Free energy of the spin-½ anisotropic XY ferromagnet in a field on the kagome lattice with two types of bond at T = 4

The infinite kagome lattice has sites A, B and C in each cell (x,y). With a bare letter meaning cell 0, the bonds of type 1 are the translates of A–B, A–C and B–C; those of type 2 are the translates of A–B(−1,0), A–C(0,−1) and B–C(1,−1). Each site has Pauli matrices X, Y, Z, and H is the sum of −2 XᵢXⱼ − YᵢYⱼ over bonds of type 1, −XᵢXⱼ − (1/2) YᵢYⱼ over bonds of type 2 and −3 Zᵢ over sites. Bound f = −T ln tr e^(−H/T) per site.

Bounds are rounded outwards (lower ones down, upper ones up). Gaps and their scale Δ come from the printed numbers, and Δ is rounded up.

Cover the lattice with copies of a tile of N sites. The product of their Gibbs states gives Nf ≤ −T ln tr e^(−H_tile/T) + ⟨cut bonds⟩ (Gibbs–Bogoliubov). For a lower bound, put bonds related by H's symmetries in one class, and divide each coupling in the tile by the share of its class that the tiles keep. H is then the mean of that tiling's symmetric images, and as f is concave in H, Nf is at least the scaled tile's free energy.

The tile 1 = A, 2 = B, 3 = C has these levels.
even number of ↓: on ↑↑↑, ↑↓↓, ↓↑↓, ↓↓↑, [−9, −1, −1, −1; −1, 3, −3, −3; −1, −3, 3, −3; −1, −3, −3, 3] gives −6 − 2√3, −6 + 2√3, 6 (×2)
odd number of ↓: on ↑↑↓, ↑↓↑, ↓↑↑, ↓↓↓, [−3, −3, −3, −1; −3, −3, −3, −1; −3, −3, −3, −1; −1, −1, −1, 9] gives −2√21, 0 (×2), 2√21
The trace is e^(2.3660) + e^(2.2913) + e^(0.634) + 2 + 2e^(−3/2) + e^(−2.29) ≈ 24.975, and the cut bonds average zero, so f ≤ −4.2905. It lacks a class of bond, and so gives no lower bound.

These are the bounds from the tiles found to keep the most squared coupling, with times that leave out that search.
N | bonds kept | f ≥ | f ≤ | time
3 | 3 of 6 | – | −4.2905 | <0.01 s
6 | 7 of 12 | −4.8327 | −4.3074 | 0.01 s
9 | 12 of 18 | −4.6714 | −4.3290 | 0.1 s

Now order the sites by y, then x, then letter. Give each a shield, a few earlier sites, and let h be its bonds to earlier sites plus its field. By strong subadditivity, f is at least the mean over sites of ⟨h⟩ − T[S(site and shield) − S(shield)]. Each term alone is at least −T ln λmax(R), where R is e^(−h/T) traced over the site.
A has the earlier neighbours B(−1,0), C(0,−1), and R has eigenvalues 2.589, 2.654, 2.876, 2.941. Its shield then grows by C(1,−1), C(−1,0).
B has the earlier neighbours A, C(1,−1), and R has eigenvalues 2.675, 2.808, 3.278, 3.412. Its shield then grows by C(2,−1), C(−1,0).
C has the earlier neighbours B, A, and R has eigenvalues 2.589, 2.871, 3.822, 4.103. Its shield then grows by C(−1,0), C(2,−1).
So −(4/3) ln(2.941 × 3.412 × 4.103) gives f ≥ −4.96. The Markov entropy decomposition instead minimizes that mean over density matrices that agree wherever their images under H's symmetries overlap, with shields grown to k sites. Its gap to the best tiling's f ≤ −4.3290 is given relative to Δ = 1.66, the most that the best lower bound lets f lie below −T ln 2.
k | unknown averages | f ≥ | gap/Δ | time
2 | 23 | −4.4940 | 9.9% | 0.08 s
3 | 154 | −4.4332 | 6.3% | 0.2 s
4 | 654 | −4.4272 | 5.9% | 1 s

These are some uncertified averages in the density matrices that attain those bounds, with a dash where none of them holds the sites.
average | k = 2 | k = 3 | k = 4
⟨XX⟩ on A, B | 0.473 | 0.470 | 0.464
⟨YY⟩ on A, B | 0.148 | 0.146 | 0.150
⟨XX⟩ on A, B(−1,0) | 0.378 | 0.275 | 0.258
⟨YY⟩ on A, B(−1,0) | 0.091 | 0.083 | 0.080
⟨Z⟩ on A | 0.474 | 0.484 | 0.486
⟨XX⟩ on A, C(1,−1) | 0.617 | 0.225 | 0.188
⟨XX⟩ on B(−1,0), C(1,−1) | – | 0.271 | 0.197
⟨XX⟩ on C(0,−1), C(1,−1) | – | 0.248 | 0.140
⟨XX⟩ on A, C(2,−1) | – | 0.417 | 0.296

For comparison, the high-temperature series −T ln 2 − (61/8)T⁻¹ − (27/8)T⁻² + (7153/192)T⁻³ is no bound. It is set beside the bounds on f here.
T | k = 3 ≥ | tiles ≤ | series
16 | −11.572 | −11.544 | −11.571
8 | −6.481 | −6.429 | −6.478
4 | −4.434 | −4.329 | −4.308
2 | −3.874 | −3.643 | −1.386
1 | −3.807 | −3.432 | 25.562